Temple and Schur bounds for Ni₃Cr₂ as a centred tetrahedron

Sites 1, 2, 4 are Ni²⁺ (s = 1); sites 3, 5 are Cr³⁺ (s = 3/2). H = Σ J Sᵢ·Sⱼ over 10 bonds (model values, cm⁻¹):
J = 25 on 2–5
J = 20 on 1–5
J = 16 on 3–5, 4–5
J = 10 on 2–4
J = 8 on 1–2, 1–4
J = −4 on 1–3, 2–3, 3–4
Bound E(S), the lowest energy of total spin S, and find the ground state's spin.

Bounds are rounded outwards (lower ones down, upper ones up), and the squared elements w and the terms of Schur's sum are rounded up. Errors and differences come from the printed numbers.

With S(…) summing spins, H is H₀ = 10 S₂·S₄ + 8 S₁·S(2,4) − 4 S(1,2,4)·S₃ + 16 S(1,2,3,4)·S₅ plus V = 4 S₁·S₅ + 9 S₂·S₅. If S(2,4), S(1,2,4) and S(1,2,3,4) have spins a, b and c, H₀ has Kambe's levels ε = a(a+1) + 6 b(b+1) − 10 c(c+1) + 8 S(S+1) − 50.5. Piece by piece,
  4 S₅·S(1,2) ≥ −4×(3/2)×(2 + 1) = −18
  5 S₂·S₅ ≥ −5×1×(3/2 + 1) = −12.5
Pairs in several pieces get their full J: 5 + 4 = 9 on 2–5. So V ≥ −18 − 12.5 = −30.5.

By Weyl, a sector's nth level is at least its nth ε − 30.5; ρ is this bound for n = 2. Its first Kambe state has ⟨H⟩ = η ≥ E, where each bond of V adds J × projection factors × the dot product of the groups it joins. V's squared elements w to other states follow from 6j symbols, and only nonzero ones are listed. Temple gives E ≥ η − Σw/(ρ − η) if η < ρ. The Schur complement gives E ≥ L if L < ρ and Σ w/(ε − 30.5 − L) ≤ η − L.

S = 3, 17 multiplets: (a, b, c) = (2, 3, 9/2) at ε = −124, (1, 2, 7/2) at −74, (2, 2, 7/2) at −70, (2, 3, 7/2) at −34, …
  η = −124 + 4×(2/9)×(−33/4) + 9×(2/9)×(−33/4) = −887/6, between −147.83334 and −147.83333, and ρ = −104.5.
  To (1, 2, 7/2) at −74: w = 9²×5/8 = 50.625
  To (2, 2, 7/2) at −70: w = (2×4 − 9)²×5/24 < 0.20834
  To (2, 3, 7/2) at −34: w = (4 + 9)²×5/36 < 23.473
  Temple: E ≥ −147.83334 − 74.30634/43.33333 ≥ −149.549.
  Schur: L = −149.246 works, as 50.625/44.746 + 0.20834/48.746 + 23.473/84.746 ≤ 1.13139 + 0.00428 + 0.27699 = 1.41266 ≤ 1.41266.

S = 2, 21 multiplets: (a, b, c) = (1, 2, 7/2) at ε = −122, (2, 2, 7/2) at −118, (2, 3, 7/2) at −82, (0, 1, 5/2) at −78, …
  η = −122 + 4×(2/7)×(−27/4) + 9×(1/7)×(−27/4) = −3875/28, between −138.39286 and −138.39285, and ρ = −148.5.
  To (2, 2, 7/2) at −118: w = 9²×243/784 < 25.106
  To (2, 3, 7/2) at −82: w = 9²×81/392 < 16.738
  To (0, 1, 5/2) at −78: w = 9²×16/21 < 61.715
  To (1, 1, 5/2) at −76: w = (2×4 − 9)²×1/7 < 0.14286
  To (2, 1, 5/2) at −72: w = 9²×1/105 < 0.77143
  To (1, 2, 5/2) at −52: w = (2×4 + 9)²×3/49 < 17.694
  To (2, 2, 5/2) at −48: w = 9²×1/49 < 1.6531
  To (2, 3, 5/2) at −12: w = 9²×1/245 < 0.33062
  Temple fails, as η ≥ ρ.
  Schur: L = −150.928 works, as 25.106/2.428 + 16.738/38.428 + 61.715/42.428 + 0.14286/44.428 + 0.77143/48.428 + 17.694/68.428 + 1.6531/72.428 + 0.33062/108.428 ≤ 10.3402 + 0.43557 + 1.45459 + 0.00322 + 0.01593 + 0.25858 + 0.02283 + 0.00305 = 12.53397 ≤ 12.53514.

S = 1, 18 multiplets: (a, b, c) = (0, 1, 5/2) at ε = −110, (1, 1, 5/2) at −108, (2, 1, 5/2) at −104, (1, 2, 5/2) at −84, …
  η = −110 + 4×(2/5)×(−21/4) + 0 = −118.4, and ρ = −138.5.
  To (1, 1, 5/2) at −108: w = 9²×147/100 = 119.07
  To (1, 2, 5/2) at −84: w = 9²×63/100 = 51.03
  To (1, 0, 3/2) at −70: w = 9²×1/5 = 16.2
  To (0, 1, 3/2) at −60: w = 4²×27/50 = 8.64
  To (1, 1, 3/2) at −58: w = 9²×9/50 = 14.58
  To (1, 2, 3/2) at −34: w = 9²×1/50 = 1.62
  Temple fails, as η ≥ ρ.
  Schur: L = −143.731 works, as 119.07/5.231 + 51.03/29.231 + 16.2/43.231 + 8.64/53.231 + 14.58/55.231 + 1.62/79.231 ≤ 22.7624 + 1.7458 + 0.3748 + 0.1624 + 0.264 + 0.0205 = 25.3299 ≤ 25.331. Weyl's −140.5 is better.

Diagonalization certifies −148.82977 ≤ E(3) ≤ −148.82976. Errors from that upper end, relative to η − E ≈ −147.83333 + 148.82976 = 0.99643, with Schur and Ritz keeping the lowest Kambe states exactly:
  Weyl: ≥ −154.5 (569%)
  Temple: ≥ −149.549 (72%)
  1 state: ≥ −149.246 (42%), ≤ −147.83333 (100%)
  2 states: ≥ −148.874 (4.4%), ≤ −148.606 (22%)
  3 states: ≥ −148.874 (4.4%), ≤ −148.606 (22%)
  5 states: ≥ −148.8318 (0.20%), ≤ −148.8219 (0.79%)
  9 states: ≥ −148.82988 (0.012%), ≤ −148.82920 (0.056%)
Second-order perturbation theory, −147.83333 − 50.625/50 − 0.20834/54 − 23.473/90 ≈ −149.110, is too low by 28% of η − E.

For other spins Weyl gives E(0) ≥ −116.5 from (1, 0, 3/2), E(4) ≥ −90.5 from (2, 3, 9/2), E(5) ≥ −10.5 from (2, 3, 9/2), and no less for the rest. That leaves S = 2 and 3 open. With every sector diagonalized, E(3) ≤ −148.82976 and any other spin has E ≥ −143.498, so 3 is lowest, by at least 5.33176 cm⁻¹.